Ground-state energy in 3 dimensions of matter with the exponential repulsion exp(−r)

Identical classical particles lie in 3 dimensions at mean density 1, with the pair energy v(r) = exp(−r). Bound e₀, the infimum of the energy per particle e over all periodic configurations, with any cell and any number of particles in it.

Bounds are rounded outwards (lower ones down, upper ones up). Gaps come from the printed bounds.

The potential is a mixture of Gaussians, v = ∫ exp(−τr²) dμ with dμ = 0.5 exp(−0.25/τ) dτ/√(πτ³). Each is positive and has a positive transform, so it contributes at least the larger of 0 and [(π/τ)^(3/2) − 1]/2. So split v at τ = π into the narrow part s and the wide part w, with ŵ(k) = ∫₀^π (π/τ)^(3/2) exp(−π²k²/τ) dμ. Poisson summation gives
e = b + ½ Σ n s(r) + ½ Σ m ŵ(k),
where n is the mean number of partners at distance r, m ≥ 0 is the Bragg intensity at |k| > 0 (1 for each reciprocal vector of a lattice), and transforms use exp(−2πik·x). Both sums are nonnegative, as in Onsager's argument, so e₀ ≥ b = [ŵ(0) − w(0)]/2 ≈ (25.05726212 − 0.68993573)/2, which rounds down to 12.1836631.

Crystals, with both sums taken over all shells and their tails bounded:
crystal | first two r (n) | ½ Σ n s | first two k (m) | ½ Σ m ŵ | e, at most
bcc | 1.091 (8), 1.26 (6) | 0.003305 | 1.122 (12), 1.587 (6) | 0.005228 | 12.192197
fcc | 1.122 (12), 1.587 (6) | 0.003270 | 1.091 (8), 1.26 (6) | 0.005328 | 12.192262
ideal hcp | 1.122 (12), 1.587 (6) | 0.0032706 | 1.029 (1.5), 1.091 (2) | 0.0053430 | 12.192277
A15 | 1 (1.5), 1.118 (6) | 0.003457 | 1 (1.5), 1.118 (6) | 0.005651 | 12.192772
simple cubic | 1 (6), 1.414 (12) | 0.004621 | 1 (6), 1.414 (12) | 0.008057 | 12.196342
diamond | 0.866 (4), 1.414 (12) | 0.0081805 | 0.866 (4), 1.414 (12) | 0.0164542 | 12.208298

The sums can't both be small. For any radial Schwartz function g, Σ n g(r) − Σ m ĝ(k) = ĝ(0) − g(0), so g ≤ s and ĝ ≥ −ŵ give Cohn and Kumar's bound e₀ ≥ b + [ĝ(0) − g(0)]/2. One shell, the same in r and k, satisfies this identity for every cubic in x = πr² times e⁻ˣ if 8x² − 42x + 35 = 0 and n = m = eˣ/((4/3)x − 1). The larger root is x = 4.211, so r = 1.1578 and n = 14.61. A cubic can thus gain at most (14.61/2)(0.0004007 + 0.0006264), which rounds up to 0.00751. With x = πr² and y = πk², the transform takes x, x², x³ times e⁻ˣ to 1.5 − y, 3.75 − 5y + y², 13.125 − 26.25y + 10.5y² − y³ times e⁻ʸ. So
g = (−0.01899 + 0.002829x + 0.007495x² − 0.001325x³) e⁻ˣ has
ĝ = (−0.004030875 − 0.00552275y − 0.0064175y² + 0.001325y³) e⁻ʸ.
Interval arithmetic proves both inequalities for this pair, which gains 0.0074795625: e₀ ≥ 12.1911.

Optimized polynomials, verified in the same way. Gaps are relative to the correlation energy, 0.3742, by which the upper bound undercuts the 12.5664 of uncorrelated particles. The shells (uncertified) are the first with a weight over 0.001 in the relaxed optimum, the cheapest n, m ≥ 0 that obey Poisson's formula to that degree. No configuration need have them.
degree | r (n) | k (m) | lower bound | gap | seconds
3 | 1.158 (14.6) | 1.158 (14.6) | 12.19116 | 0.28% | 0.1
7 | 1.144 (13.5), 1.918 (33.5) | 1.144 (13.5), 1.918 (33.5) | 12.191560 | 0.17% | 0.2
11 | 1.142 (13.4), 1.886 (27.8) | 1.142 (13.4), 1.886 (27.8) | 12.191592 | 0.16% | 0.3
19 | 1.142 (13.4), 1.871 (25) | 1.142 (13.4), 1.871 (25) | 12.191604 | 0.16% | 0.4
31 | 1.142 (13.4), 1.871 (24.9) | 1.142 (13.4), 1.871 (24.9) | 12.191604 | 0.16% | 0.5
So 12.191604 ≤ e₀ ≤ 12.192197.

On the bcc crystal, the slack n (s − g)/2 or m (ŵ + ĝ)/2 of the last g is shared as 24.7% at r = 1.091, 36.9% at r = 1.26, 2.5% at r = 1.782, 5.9% at k = 1.122, 27.0% at k = 1.587, 1.0% at k = 1.944 and 2.0% farther out.

With the g of degree 31, Σ n (s − g) is at most twice the gap of 0.000593 in any configuration at least as good as the best crystal here. For r ≤ 0.9, s − g ≥ 0.0018, so a particle averages at most 0.66 partners there, where an ideal gas has 3.1.